Weighted clusters for the mixed-field Ising antiferromagnet on the Union Jack lattice, J = (1, 0.5), g = 2, h = 0.8

Spins 1/2 with Pauli matrices X, Y, Z sit on the infinite Union Jack lattice (the dual of the tiling 4.8²). Its 2D cell has two sites (A, B), and A(1,0) is A shifted by (1,0) cells. Each cell's six bonds form two symmetry classes:
class 1, J₁ = 1: A–A(1,0), A–A(0,1) (making a connected net)
class 2, J₂ = 0.5: A–B, A–B(1,0), A–B(0,−1), A–B(1,−1) (making a connected net)
H = Σ J ZᵢZⱼ − h Σ Xᵢ − g Σ Zᵢ counts each bond once, with g = 2 and h = 0.8. Bound the ground-state energy per site, e.

Bounds are rounded outwards (lower ones down, upper ones up). Gaps and percentages come from the printed numbers.

Let z₁, z₂ be the means of ⟨ZZ⟩ over each class, x(A), x(B) those of ⟨X⟩ over each letter's sites and m(A), m(B) those of ⟨Z⟩ over each letter's sites. Then e = z₁ + z₂ − 0.4 x(A) − 0.4 x(B) − m(A) − m(B). A site's X term anticommutes with its half of its bonds plus its Z term, of norm 5 at an A site and 3 at a B site. Their squares add, so e ≥ −(1/2)√(0.8² + 5²) − (1/2)√(0.8² + 3²) ≥ −4.0843.

Any state bounds e from above. These repeat a unit along the given cell vectors, perhaps with commuting or disjoint gates on top, so that interval arithmetic can evaluate them on the infinite lattice.
optimized unit | repeated by | e ≤
four unentangled spins | (1,1) (1,−1) | −2.1170
four spins with 12 commuting gates exp(−iθSᶻSᶻ), one a bond, in local axes | (1,1) (1,−1) | −2.1174
one 16-site cluster | (2,−2) (1,3) | −2.1173
one 16-site cluster joined by two 4-site gates | (2,−2) (1,3) | −2.1173

For Anderson's cluster bound, spread one cell's total couplings, 2 for z₁, 2 for z₂, −0.8 for x(A), −0.8 for x(B), −2 for m(A) and −2 for m(B), over the matching terms in a cluster, to make an operator W. Averaged over its symmetry copies, ⟨W⟩ = 2e in the ground state, so e ≥ λ/2 for its lowest eigenvalue λ. The weights can be tuned, and other terms added with weights that cancel over equivalent places, since neither changes that average. These are six of 50 clusters tried with tuned weights, each the best trade-off of bound and simplicity in its size range, except II, picked as a weaker contrast:
I, B with its four neighbours: B, A, A(−1,0), A(0,1), A(−1,1)
II, a triangle with two of its eleven neighbours: A, B, A(0,1), B(1,1), B(1,−1)
III, a triangle with four of its eleven neighbours: A, B, A(0,1), A(−1,0), A(−1,1), B(0,1), B(0,−1)
IV, a class-1 square with four of its 17 neighbours: A, A(1,0), A(1,1), A(0,1), B, B(2,0), B(1,1), B(1,−1)
V, a class-1 bond with six of its twelve neighbours and two further sites: A, A(1,0), B(1,0), B(1,−1), A(0,1), A(0,−1), A(1,1), A(1,−1), B(1,1), B(1,−2)
VI, a class-1 square with eight of its 17 neighbours: A, A(1,0), A(1,1), A(0,1), B, B(2,0), B(1,1), B(1,−1), B(0,1), B(0,−1), B(2,1), B(2,−1)

The table has certified lower bounds on e, with the number of free weights in brackets. The gap is from a row's best bound to the best trial state's energy, relative to that energy's magnitude, 2.1174.
cluster | sites | bonds by class | equal weights | tuned weights | added pair terms | added three-site terms | gap | seconds
I | 5 | 4+4 | −2.1200 | none free | none free | none free | 0.12% | <0.1
II | 5 | 1+4 | −2.1863 | −2.1558 (3) | −2.1549 (8) | −2.1549 (12) | 1.8% | 0.1
III | 7 | 4+8 | −2.1200 | −2.1198 (4) | −2.1198 (12) | −2.1198 (40) | 0.11% | 0.4
IV | 8 | 4+8 | −2.1201 | none free | none free | none free | 0.13% | <0.1
V | 10 | 7+12 | −2.1196 | −2.1179 (8) | −2.1178 (35) | −2.1178 (175) | 0.019% | 42
VI | 12 | 4+12 | −2.1387 | −2.1201 (3) | −2.1199 (18) | not run | 0.12% | 4
On V, tuned weights close 77% of the gap from −2.1196, added pair terms 4.5% and added three-site terms none.

Number the sites of I from 1 to 5. Equal weights put 0.5 for z₁ on 2–3, 2–4, 3–5, 4–5; 0.5 for z₂ on 1–2, 1–3, 1–4, 1–5; −0.2 for x(A) on 2, 3, 4, 5; −0.8 for x(B) on 1; −0.5 for m(A) on 2, 3, 4, 5; −2 for m(B) on 1. Interval Cholesky factorization proves W ≥ −4.2399, so e ≥ −2.1200.

The best lower bound is the table's entry for V with added pair terms, whose certificate isn't printed. So −2.1178 ≤ e ≤ −2.1174. Diagonalizing 16 sites with periods (2,2) (2,−2) gives an uncertified −2.1175.

Retuning cluster V, without added terms, at other values of g gives these bounds, beside some of its uncertified means:
g | e ≥ | m(A) | m(B)
0.5 | −1.5158 | −0.01 | 0.53
1 | −1.6828 | −0.01 | 0.78
1.5 | −1.8912 | −0.003 | 0.88
2.5 | −2.3540 | 0.01 | 0.95
3 | −2.5961 | 0.01 | 0.97
4 | −3.0939 | 0.04 | 0.98
Used as a trial state at another g, the original ground state has energy e + (−0.5 m(A) − 0.5 m(B))(g − 2), which can't be below that row's bound. Since e ≤ −2.1174, g = 2.5 gives 0.5 m(A) + 0.5 m(B) ≤ (−2.3540 + 2.1174)/(−0.5) ≤ 0.474 and g = 1.5 gives 0.5 m(A) + 0.5 m(B) ≥ (−1.8912 + 2.1174)/0.5 ≥ 0.452.